Hydrogen in a hard sphere with a transverse electric field and a magnetic field

In atomic units and without spin, H = ½(p + A)² − 1/r + 0.09x, with A = 0.25(−y, x, 0), in the continuum ball r < 4, with ψ = 0 at its wall. Enclose E, the lowest level with even parity in z. Levels are counted within that sector.

Bounds are rounded outwards (lower ones and floors down, upper ones up). Gaps come from the printed numbers.

Split off U = 0.09x + 0.03125(x² + y²), which is at least −0.36 in the ball. The rest, including 0.25L_z, separates, and local energies bound its first levels:
level | orbital (m) | at least | with U = −0.36
1 | 1s | −0.4833 | −0.8433
2 | 2p (−1) | −0.1065 | −0.4665
3 | 3d (−2) | 0.1213 | −0.2387
4 | 4f (−3) | 0.3930 | 0.0330

Try f = (4 − r)Y(0, 0), where Y(ℓ, m) are normalized spherical harmonics with Condon–Shortley signs.
  xY(0, 0) = r[−(√6/6)Y(1, 1) + (√6/6)Y(1, −1)], and ⟨r⟩ = 2.
  (x² + y²)Y(0, 0) = r²[(2/3)Y(0, 0) − (2√5/15)Y(2, 0)], and ⟨r²⟩ = 32/7.
With ⟨½p²⟩ = 5/16 and ⟨1/r⟩ = 5/8, E ≤ 0.3125 − 0.625 + 2/21 ≤ −0.2172, and the variance is 0.2336. Temple's bound E ≥ ⟨H⟩ − variance/(ρ − ⟨H⟩) needs a floor ρ under level 2 but above ⟨H⟩, and −0.4665 is too low.

To raise it, replace U by sU − 0.36(1 − s), so that every level rises with s. A floor ρ for one level then stays valid at larger s. There, each negative root of (H − ρ)v = μ(H − ρ)²v in a basis gives a floor ρ + 1/μ for one of the levels below (Lehmann). With 455 polynomials, and each s chosen beforehand from their Ritz values:
s | floor used | new floors, from level 1 | seconds, given the matrices
0.45 | 0.0330 for level 4 | −0.6627, −0.2543, −0.0001 | 0.07
0.95 | −0.0001 for level 3 | −0.4669, −0.0333 | 0.08
With ρ = −0.0333 as the floor for level 2, the single function f gives about −0.21726 − 0.2336/0.1840, so E ≥ −1.5. Three orthogonal functions, each normalized, do better:
function | row of H | row of H² | coefficient
(4 − r)Y(0, 0) | −0.2173, 0.3937, 0.0786 | 0.2808, 0.1037, 0.0151 | 5
(4 − r)(r − 2)Y(0, 0) | 0.3937, 0.5486, 0.0520 | 0.1037, 1.1995, 0.1024 | −1
r(4 − r)Y(1, −1) | 0.0786, 0.0520, 0.1354 | 0.0151, 0.1024, 0.2715 | −1
That mixture has ⟨H⟩ ≈ −9.3675/27 ≈ −0.34694, ⟨H²⟩ ≈ 7.5078/27 ≈ 0.27807 and variance 0.15770, so −0.85 ≤ E ≤ −0.34.

Lehmann's lower bound is Temple's for the best mixture. Here it and Ritz's upper bound use polynomials in r, x, y and z that vanish at the wall, and Δ ≈ 0.436 is the distance to level 2.
degree | functions | Lehmann from −0.0333 | Ritz | gap/Δ | seconds, given the matrices
1 | 1 | −1.5 | −0.2 | 3.0 | 0.003
2 | 4 | −0.82 | −0.39 | 0.99 | 0.003
3 | 10 | −0.57 | −0.44 | 0.30 | 0.003
4 | 20 | −0.459 | −0.447 | 0.028 | 0.004
5 | 35 | −0.44811 | −0.44753 | 0.0013 | 0.006
7 | 84 | −0.4475517 | −0.4475504 | 3.0e-6 | 0.008
9 | 165 | −0.4475504862 | −0.4475504848 | 3.2e-9 | 0.02
The first floor, −0.4665, is below E itself.

The best function has ⟨x⟩ ≈ −0.198 (f has 0) and ⟨x² + y²⟩ ≈ 1.41 (f has 3.05), and its largest weights are 0.9835 on Y(0, 0), 0.0130 on Y(1, −1), 0.0029 on Y(1, 1), 3.5e-4 on Y(2, 0) and 1.8e-4 on Y(2, −2) (uncertified).

Scaling the applied fields:
factor | steps in s | level 2's floor before | after | lower | upper
0.1 | 0 | 0.0825 | 0.0825 | −0.482890 | −0.482888
0.3 | 1 | −0.0395 | 0.0775 | −0.479894 | −0.479892
0.7 | 1 | −0.2835 | 0.0022 | −0.465307 | −0.465306
1 | 2 | −0.4665 | −0.0333 | −0.447551 | −0.447550
1.3 | 4 | −0.6495 | −0.0579 | −0.424781 | −0.424780